Anticommuting sets for the Majorana–Hubbard model on an open chain of eight sites

The γᵢ are Hermitian, with γᵢγⱼ + γⱼγᵢ = 2δᵢⱼ, and act on 16 states, of both fermion parities. A string is a Hermitian product such as iγ₁γ₂, and squares to 1. Enclose the lowest eigenvalue E₀ of
  (a) H = iγ₁γ₂ + iγ₂γ₃ + iγ₃γ₄ + iγ₄γ₅ + iγ₅γ₆ + iγ₆γ₇ + iγ₇γ₈ + 3γ₁γ₂γ₃γ₄ + 3γ₄γ₅γ₆γ₇ + 3γ₅γ₆γ₇γ₈
  (b) H = 2iγ₁γ₂ + 2iγ₂γ₃ − 2iγ₃γ₄ + 2iγ₄γ₅ − 2iγ₅γ₆ + 2iγ₆γ₇ + 2iγ₇γ₈ + 2γ₃γ₄γ₅γ₆ + γ₄γ₅γ₆γ₇

Bounds are rounded outwards (lower ones down, upper ones up). Percentages come from the rounded numbers as printed.

(a) Giving each term its own lowest eigenvalue, E₀ ≥ −16. These terms anticommute:
  iγ₁γ₂ with iγ₂γ₃
  iγ₂γ₃ with iγ₃γ₄
  iγ₃γ₄ with iγ₄γ₅, γ₄γ₅γ₆γ₇
  iγ₄γ₅ with iγ₅γ₆, γ₁γ₂γ₃γ₄, γ₅γ₆γ₇γ₈
  iγ₅γ₆ with iγ₆γ₇
  iγ₆γ₇ with iγ₇γ₈
  iγ₇γ₈ with γ₄γ₅γ₆γ₇
  γ₁γ₂γ₃γ₄ with γ₄γ₅γ₆γ₇
  γ₄γ₅γ₆γ₇ with γ₅γ₆γ₇γ₈
A sum Σ aP of mutually anticommuting strings squares to Σ a², so it is at least −√(Σ a²). Splitting the terms into such groups,
  iγ₂γ₃ + iγ₃γ₄ ≥ −√(1 + 1) = −√2
  3γ₁γ₂γ₃γ₄ + iγ₄γ₅ ≥ −√(9 + 1) = −√10
  iγ₆γ₇ + iγ₇γ₈ ≥ −√(1 + 1) = −√2
  3γ₄γ₅γ₆γ₇ + 3γ₅γ₆γ₇γ₈ ≥ −√(9 + 9) = −3√2
  iγ₁γ₂ + iγ₅γ₆ ≥ −2 (term by term)
and E₀ ≥ −2 − 5√2 − √10 ≥ −12.2334.

Putting a = ⟨P⟩ gives Σ⟨P⟩² ≤ 1 on any such set. These inequalities can be added with weights, even where the sets overlap. The weighted sets
  3 × {iγ₁γ₂, iγ₂γ₃}
  2 × {iγ₂γ₃, iγ₃γ₄}
  5 × {iγ₄γ₅, γ₁γ₂γ₃γ₄}
  3 × {iγ₅γ₆, iγ₆γ₇}
  1 × {iγ₃γ₄, γ₄γ₅γ₆γ₇}
  4 × {γ₁γ₂γ₃γ₄, γ₄γ₅γ₆γ₇}
  2 × {iγ₆γ₇, iγ₇γ₈}
  1 × {iγ₇γ₈, γ₄γ₅γ₆γ₇}
  9 × {γ₄γ₅γ₆γ₇, γ₅γ₆γ₇γ₈}
add up to 3⟨iγ₁γ₂⟩² + 5⟨iγ₂γ₃⟩² + 3⟨iγ₃γ₄⟩² + 5⟨iγ₄γ₅⟩² + 3⟨iγ₅γ₆⟩² + 5⟨iγ₆γ₇⟩² + 3⟨iγ₇γ₈⟩² + 9⟨γ₁γ₂γ₃γ₄⟩² + 15⟨γ₄γ₅γ₆γ₇⟩² + 9⟨γ₅γ₆γ₇γ₈⟩² ≤ 30. By Cauchy–Schwarz, with each squared coupling divided by its coefficient in that sum,
  ⟨H⟩² ≤ 30·(1/3 + 1/5 + 1/3 + 1/5 + 1/3 + 1/5 + 1/3 + 9/9 + 9/15 + 9/9) = 136,
so E₀ ≥ −2√34 ≥ −11.6620.

For an upper bound, start from the state with iγ₁γ₂ = iγ₃γ₄ = iγ₅γ₆ = iγ₇γ₈ = −1. With c = cos θ and s = sin θ, U = exp(iθG/2) has U†PU = cP + i·sPG if P anticommutes with G. Apply U in turn for
  G = iγ₄γ₈, c₁ = 12/13, s₁ = 5/13
  G = iγ₅γ₇, c₂ = 4/5, s₂ = −3/5
  G = iγ₁γ₃, c₃ = 15/17, s₃ = −8/17
Only products of the fixed strings have nonzero means in the starting state, so ⟨iγ₁γ₂⟩ = −c₃ = −15/17, ⟨iγ₂γ₃⟩ = s₃ = −8/17, ⟨iγ₃γ₄⟩ = −c₁c₃ = −180/221, ⟨iγ₄γ₅⟩ = s₁s₂ = −3/13, ⟨iγ₅γ₆⟩ = −c₂ = −4/5, ⟨iγ₆γ₇⟩ = s₂ = −3/5, ⟨iγ₇γ₈⟩ = −c₁c₂ = −48/65, ⟨γ₁γ₂γ₃γ₄⟩ = ⟨γ₅γ₆γ₇γ₈⟩ = −c₁ = −12/13, ⟨γ₄γ₅γ₆γ₇⟩ = −s₁ = −5/13. This gives ⟨H⟩ = −15/17 − 8/17 − 180/221 − 3/13 − 4/5 − 3/5 − 48/65 + 3·(−12/13) + 3·(−5/13) + 3·(−12/13) ≤ −11.2289.

Hence −11.6620 ≤ E₀ ≤ −11.2289, a gap of 3.9% of the trial energy's depth below the spectrum's mean (at 0). Numerically (uncertified) E₀ ≈ −11.2932, so the lower bound has 85% of the slack. In the numerical ground state the sets have Σ⟨P⟩² ≈ 1.00, 0.86, 0.92, 0.99, 0.82, 0.99, 0.92, 0.75, 0.99. Equality in the bound would need, among other things, ⟨γ₄γ₅γ₆γ₇⟩ ≈ −0.51, ⟨iγ₄γ₅⟩ ≈ −0.51 and ⟨iγ₇γ₈⟩ ≈ −0.86, where that state has −0.42, −0.33 and −0.76.

(b) Term by term, E₀ ≥ −17. These terms anticommute:
  iγ₁γ₂ with iγ₂γ₃
  iγ₂γ₃ with iγ₃γ₄, γ₃γ₄γ₅γ₆
  iγ₃γ₄ with iγ₄γ₅, γ₄γ₅γ₆γ₇
  iγ₄γ₅ with iγ₅γ₆
  iγ₅γ₆ with iγ₆γ₇
  iγ₆γ₇ with iγ₇γ₈, γ₃γ₄γ₅γ₆
  iγ₇γ₈ with γ₄γ₅γ₆γ₇
  γ₃γ₄γ₅γ₆ with γ₄γ₅γ₆γ₇
Grouping the terms,
  2iγ₂γ₃ − 2iγ₃γ₄ ≥ −√(4 + 4) = −2√2
  2iγ₄γ₅ − 2iγ₅γ₆ ≥ −√(4 + 4) = −2√2
  2γ₃γ₄γ₅γ₆ + 2iγ₆γ₇ ≥ −√(4 + 4) = −2√2
  γ₄γ₅γ₆γ₇ + 2iγ₇γ₈ ≥ −√(1 + 4) = −√5
  2iγ₁γ₂ ≥ −2
and E₀ ≥ −2 − 6√2 − √5 ≥ −12.7214.

The weighted sets
  5 × {iγ₁γ₂, iγ₂γ₃}
  2 × {iγ₂γ₃, iγ₃γ₄}
  3 × {iγ₃γ₄, iγ₄γ₅}
  4 × {iγ₄γ₅, iγ₅γ₆}
  1 × {iγ₅γ₆, iγ₆γ₇}
  5 × {iγ₆γ₇, γ₃γ₄γ₅γ₆}
  1 × {iγ₆γ₇, iγ₇γ₈}
  4 × {iγ₇γ₈, γ₄γ₅γ₆γ₇}
add up to 5⟨iγ₁γ₂⟩² + 7⟨iγ₂γ₃⟩² + 5⟨iγ₃γ₄⟩² + 7⟨iγ₄γ₅⟩² + 5⟨iγ₅γ₆⟩² + 7⟨iγ₆γ₇⟩² + 5⟨iγ₇γ₈⟩² + 5⟨γ₃γ₄γ₅γ₆⟩² + 4⟨γ₄γ₅γ₆γ₇⟩² ≤ 25. By Cauchy–Schwarz,
  ⟨H⟩² ≤ 25·(4/5 + 4/7 + 4/5 + 4/7 + 4/5 + 4/7 + 4/5 + 4/5 + 1/4) = 4175/28,
so E₀ ≥ −12.2110.

For an upper bound, start from the state with iγ₁γ₂ = iγ₄γ₅ = iγ₃γ₆ = iγ₇γ₈ = −1. Apply U in turn for
  G = iγ₄γ₆, c₁ = 3/5, s₁ = 4/5
  G = iγ₆γ₈, c₂ = 12/13, s₂ = 5/13
  G = iγ₁γ₃, c₃ = 12/13, s₃ = −5/13
  G = γ₄γ₅γ₆γ₈, c₄ = 40/41, s₄ = 9/41
Then ⟨iγ₁γ₂⟩ = −c₃ = −12/13, ⟨iγ₂γ₃⟩ = s₃ = −5/13, ⟨iγ₃γ₄⟩ = s₁c₃c₄ = 384/533, ⟨iγ₄γ₅⟩ = −c₁ = −3/5, ⟨iγ₅γ₆⟩ = s₁c₂ = 48/65, ⟨iγ₆γ₇⟩ = −s₂c₄ − c₁c₂s₄ = −1324/2665, ⟨iγ₇γ₈⟩ = −c₂c₄ + c₁s₂s₄ = −453/533, ⟨γ₃γ₄γ₅γ₆⟩ = −c₂c₃c₄ + c₁s₂c₃s₄ = −5436/6929, ⟨γ₄γ₅γ₆γ₇⟩ = −c₁s₂c₄ − c₂s₄ = −228/533. This gives ⟨H⟩ = 2·(−12/13) + 2·(−5/13) − 2·(384/533) + 2·(−3/5) − 2·(48/65) + 2·(−1324/2665) + 2·(−453/533) + 2·(−5436/6929) − 228/533 ≤ −11.4234.

Hence −12.2110 ≤ E₀ ≤ −11.4234, a gap of 6.9% of the trial energy's depth below the spectrum's mean (at 0). Numerically E₀ ≈ −11.4790, so the lower bound has 93% of the slack. In the ground state the sets have Σ⟨P⟩² ≈ 0.99, 0.73, 0.90, 0.92, 0.80, 0.88, 0.96, 0.92. Equality in the bound would need, among other things, ⟨iγ₂γ₃⟩ ≈ −0.58, ⟨iγ₆γ₇⟩ ≈ −0.58 and ⟨γ₄γ₅γ₆γ₇⟩ ≈ −0.51, where that state has −0.38, −0.44 and −0.39.